A moment bootstrap for the Kondo lattice model on the square bilayer at n = 1/4

Spin-½ electrons move on an infinite two-dimensional lattice with sites A and B in each cell. Each site i also has a localized spin ½, labelled i′. Each cell's bonds, with the far end's cell offset in brackets, are of two types:
  α: A–A(1,0), B–B(1,0), A–A(0,1), B–B(0,1), with t = 1
  β (between the layers): A–B, with t = 0.7
Each site has five bonds.

  H = −Σ_bonds t T_ij + Σ_sites J_K S_i·S_i′,

with T_ij = Σ_σ (c†_iσ c_jσ + h.c.), n_i = n_i↑ + n_i↓ and S_i the spin at i. Here J_K = 0.5. There are n = 1/4 electrons per site, or 1/2 per cell, and e is the ground-state energy per site. Which families of operators raise the lower bound on e most?

Bounds on e are rounded outwards (lower ones down, upper ones up). Gaps and percentages come from the rounded bounds.

For any operators O_a, the matrix ⟨O_a† O_b⟩ is positive semidefinite. The expectation values (moments) of a ground state averaged over the symmetries of H obey this. So the least energy of all symmetric moments that do, and that have the given density, is a lower bound, which a sum of squares certifies. Sites are named by position, so B10 is site B of cell (1,0). The equation of motion
  [c↑(A11), H] = −[c↑(A01) + c↑(A10) + c↑(A12) + c↑(A21)] − 0.7 c↑(B11) + 0.25(S(A11′)·σ c(A11))↑
suggests which O to try, with σ the Pauli matrices.

Positive density matrices on single bonds, kept throughout, give e ≥ −1.23872. At that optimum the amplitudes g = ⟨c†_i↑ c_j↑⟩ around the unprimed orbital of a site have Σg² = 5 × 0.125² ≈ 0.078, within Pauli's limit ⟨n↑⟩(1 − ⟨n↑⟩) = 0.125 × 0.875 ≈ 0.109. Operators are taken from windows: those of radius 0 to 2, counted in bonds, around the site A00 hold 1, 6 and 18 sites. Taking as O every c_i and c†_i in the largest window gives −1.03906. That optimum has Σg² = 4 × 0.105² + 0.082² ≈ 0.051. The orbital is empty, spin up, spin down or doubly occupied with probabilities 0.750, 0.125, 0.125 and 0, for which Cauchy–Schwarz allows 0.125(√0.750 + √0)² ≈ 0.094. Adding b_iσ = (2n_i,−σ − 1)c_iσ and S_i′ c_i gives −0.95987. With windows of radius 0, 1 and 2 this bound is −1.23872, −1.20946 and −0.95987.

Upper bounds come from trial states. Uncorrelated sites, filled at random so as to minimize just the on-site terms, have energy −0.09375. A Fermi sea among frozen local spins (a net spin of 0.02 per site) gives e ≤ −0.86562. Separate strips holding 3/5 of the bonds, in matrix-product states of bond dimension 50, give e ≤ −0.63256. A gap is the distance from a lower bound to −0.86562, relative to the energy −0.09375 + 0.86562 = 0.77187 gained over the uncorrelated sites.

Each round now tries every remaining family and keeps the best. One-site operators fill the window of radius 2, and the others that of radius 1, which has 5 bonds. Here a pair i, j is a bond; a triple i, j, k is any three connected sites; l is two bonds from i; ñ_i = n_i − 1. Adjoints and all spin components are included, and an index may be primed. A ground state also has ⟨[H, O]⟩ = 0, which is tried for number-conserving O of low degree whose equation needs no new moments. Each entry is the rise of the rounded lower bound, in percent of the distance 0.09425 from −0.95987 to the upper bound, and 0 stands for anything under 0.05.
family | new moments at first | round 1 | round 2
{n_i, n_i², S_i S_i′, S_i, c†_i c_j} | 207 | 0 | 0
{c_i c_i, c_i c_j} | 29 | 0 | 0
ñ_i c_j | 78 | 0 | 0
S_i c_j | 224 | 1.0 | kept
c†_i c_j c_j | 77 | 0 | 0
ñ_i ñ_j | 6 | 0 | 0
{c†_i b_j, b†_i b_j} | 37 | 0 | 0
c†_i c_j c_k | 612 | 0 | 0
c_i c_l | 24 | 0 | 0
ñ_i c_l | 144 | 0 | 0
S_i c_l | 407 | 0 | 0.1
⟨[H, O]⟩ = 0 | 0 | no equations | 0

In the ladder each row adds to those above it. The last columns are some uncertified means at one optimum. Sums and limits use their unrounded values.
added | moments | largest matrix | seconds for this solve alone | lower bound | gap | S_i·S_i′ | T_ij on α | T_ij on β | Σg² | its Cauchy–Schwarz limit
bonds only | 69 | 10 | <0.1 | −1.23872 | 48% | −0.130 | 0.500 | 0.500 | 0.078 | 0.094
c_i | 81 | 18 | <0.1 | −1.03906 | 22% | −0.174 | 0.419 | 0.328 | 0.051 | 0.094
{b_i, S_i′ c_i} | 153 | 54 | 0.1 | −0.95987 | 12% | −0.031 | 0.415 | 0.326 | 0.050 | 0.109
S_i c_j | 377 | 74 | 0.4 | −0.95891 | 12% | −0.027 | 0.416 | 0.325 | 0.050 | 0.109
S_i c_l | 829 | 114 | 3 | −0.95879 | 12% | −0.027 | 0.416 | 0.324 | 0.050 | 0.109
all the others at once | 2144 | 214 | 34 | −0.95864 | 12% | −0.027 | 0.416 | 0.325 | 0.050 | 0.109

From the bound −0.95879 after round 2, leaving out c_i costs 0.22273; {b_i, S_i′ c_i} costs 0.03407; S_i c_j costs 0.00108; S_i c_l costs 0.00012.

The gap 0.09302 of the best bound splits among the terms of H by the difference of their uncertified means:
term | coefficient per site | mean in the bound | in the best trial state | part of the gap
S_i·S_i′ | 0.5 | −0.02740 | −0.00610 | 0.0107
T_ij on α bonds | −2 | 0.41568 | 0.38343 | 0.0645
T_ij on β bonds | −0.35 | 0.32451 | 0.27349 | 0.0179
These approximate parts add up to 0.0931.

Result: −0.95864 ≤ e ≤ −0.86562, a gap of 12%.